Ising complete graph of seven spins with a mode that reaches two spins

With Pauli matrices X, Y, Z, and no cut-off on the quanta, whose energy is the unit,
H = h + a†a + gV(a + a†), g = 0.5,
h = 0.25(X₁ + X₂ + X₃ + X₄ + X₅ + X₆ + X₇) − 0.5(Z₁Z₂ + Z₁Z₃ + Z₁Z₄ + Z₁Z₅ + Z₁Z₆ + Z₁Z₇ + Z₂Z₃ + Z₂Z₄ + Z₂Z₅ + Z₂Z₆ + Z₂Z₇ + Z₃Z₄ + Z₃Z₅ + Z₃Z₆ + Z₃Z₇ + Z₄Z₅ + Z₄Z₆ + Z₄Z₇ + Z₅Z₆ + Z₅Z₇ + Z₆Z₇),
V = X₁ + X₄.
Enclose the lowest energy E.

Bounds are rounded outwards (lower ones down, upper ones up). Gaps come from the printed numbers.

h has the lowest level −10.5729. With |A|² = A†A, dropping |a + gV|² leaves h − 0.25V² ≥ −11.103, where
V² = 2 + 2X₁X₄.
The bound ignores the commutators
C = [h, V] = −i(Y₁Z₂ + Y₁Z₃ + Y₁Z₄ + Z₁Y₄ + Y₁Z₅ + Y₁Z₆ + Y₁Z₇ + Z₂Y₄ + Z₃Y₄ + Y₄Z₅ + Y₄Z₆ + Y₄Z₇),
D = [V, C] = 2(Z₁Z₂ + Z₁Z₃ + Z₁Z₅ + Z₁Z₆ + Z₁Z₇ + Z₂Z₄ + Z₃Z₄ + Z₄Z₅ + Z₄Z₆ + Z₄Z₇) − 4(Y₁Y₄ − Z₁Z₄),
C†C = 12 + 2(Z₁Z₂ + Z₁Z₃ + X₁X₄ + Z₁Z₅ + Z₁Z₆ + Z₁Z₇ + Z₂Z₄ + Z₃Z₄ + Z₄Z₅ + Z₄Z₆ + Z₄Z₇) + 10Y₁Y₄ + 4(Z₂Z₃ + Z₂Z₅ + Z₂Z₆ + Z₂Z₇ + Z₃Z₅ + Z₃Z₆ + Z₃Z₇ + Z₅Z₆ + Z₅Z₇ + Z₆Z₇) + 4(Y₁Z₂Z₃Y₄ + Y₁Z₂Y₄Z₅ + Y₁Z₂Y₄Z₆ + Y₁Z₂Y₄Z₇ + Y₁Z₃Y₄Z₅ + Y₁Z₃Y₄Z₆ + Y₁Z₃Y₄Z₇ + Y₁Y₄Z₅Z₆ + Y₁Y₄Z₅Z₇ + Y₁Y₄Z₆Z₇).

Eigenstates have ⟨[H, Va]⟩ = ⟨(C − V)a − gV²⟩ = 0. Adding cg times this and its adjoint turns the square into |a + g(1 − c)V − gcC|², and leaves h − g²[(1 + c²)V² − c(1 − c)D + c²C†C]. Its lowest level, a lower bound on E for any c, is at least −10.860 at c = 0.05, −10.736 at 0.1, −10.736 at 0.15, −10.865 at 0.2 and −11.133 at 0.25 (near the best of eleven values tried, 40 ms in all). For c = 0.15 the operator is
h − 0.255625V² + 0.031875D − 0.005625C†C = −0.57875 + 0.25(X₁ + X₂ + X₃ + X₄ + X₅ + X₆ + X₇) − 0.4475(Z₁Z₂ + Z₁Z₃ + Z₁Z₅ + Z₁Z₆ + Z₁Z₇ + Z₂Z₄ + Z₃Z₄ + Z₄Z₅ + Z₄Z₆ + Z₄Z₇) − 0.5225(X₁X₄ + Z₂Z₃ + Z₂Z₅ + Z₂Z₆ + Z₂Z₇ + Z₃Z₅ + Z₃Z₆ + Z₃Z₇ + Z₅Z₆ + Z₅Z₇ + Z₆Z₇) − 0.18375Y₁Y₄ − 0.3725Z₁Z₄ − 0.0225(Y₁Z₂Z₃Y₄ + Y₁Z₂Y₄Z₅ + Y₁Z₂Y₄Z₆ + Y₁Z₂Y₄Z₇ + Y₁Z₃Y₄Z₅ + Y₁Z₃Y₄Z₆ + Y₁Z₃Y₄Z₇ + Y₁Y₄Z₅Z₆ + Y₁Y₄Z₅Z₇ + Y₁Y₄Z₆Z₇).

The adiabatic bound works with the coordinate q = (a + a†)/2 instead. The zero-point energy of an oscillator of frequency κ gives a†a ≥ (1 − κ²)q² − (1 − κ)/2, and what is left can be minimized at each q. The lowest level of h + qV is concave in q, so it lies above its chords, and its slope is at most 2 in size. At q = −1.2, −1, …, 1.2 it is at least −10.849, −10.738, −10.653, −10.593, −10.56, −10.553, −10.573, −10.62, −10.693, −10.79, −10.913, −11.058, −11.225. With κ = 0.65 the worst piece is −10.547 − 0.365q + 0.5775q² − 0.175, at q ≈ 0.316, so E ≥ −10.780. A finer and wider grid gives −10.759 at κ = 0.75, and a coherent state at q = 0.1 gives E ≤ −10.582.

Ritz gives −10.6507 with 1 quantum, −10.6590 with 2 and −10.660203 with 4. From below, E ≥ x if every 128×128 pivot Fₙ = h + n − x − (n + 1)g²VFₙ₊₁⁻¹V is positive, where a completed square shows Fₙ ≥ n/2 for large n. With that and Ritz at 17 quanta, E is in [−10.6602142, −10.6602141] (0.2 s). Relative to the shift from h's level (≈ 0.0873) the gaps are 507% (square), 87% (commutator) and 113% (adiabatic).

uncertified means | h | V² | D | C†C
lowest level at c = 0 | −10.55 | 2.22 | 24.09 | 66.73
at c = 0.15 | −10.57 | 2.08 | 23.83 | 70.33
Ritz state, with ⟨a†a⟩ ≈ 0.033 | −10.50 | 2.09 | 23.42 | 71.07

As g varies, with the lower bounds on the left:
g | square | commutator (c) | adiabatic (κ) | E | coherent state
0.125 | −10.605 | −10.583 (0.1) | −10.600 (0.97) | [−10.578, −10.577] | −10.573
0.25 | −10.701 | −10.612 (0.1) | −10.638 (0.92) | [−10.593, −10.592] | −10.574
0.375 | −10.865 | −10.662 (0.1) | −10.690 (0.85) | [−10.620, −10.619] | −10.577
0.5 | −11.103 | −10.736 (0.15) | −10.759 (0.75) | [−10.661, −10.660] | −10.582
0.75 | −11.834 | −10.963 (0.15) | −10.988 (0.4) | [−10.815, −10.814] | −10.630
1 | −12.978 | −11.487 (0.1) | −11.691 (0.1) | [−11.348, −11.347] | −11.216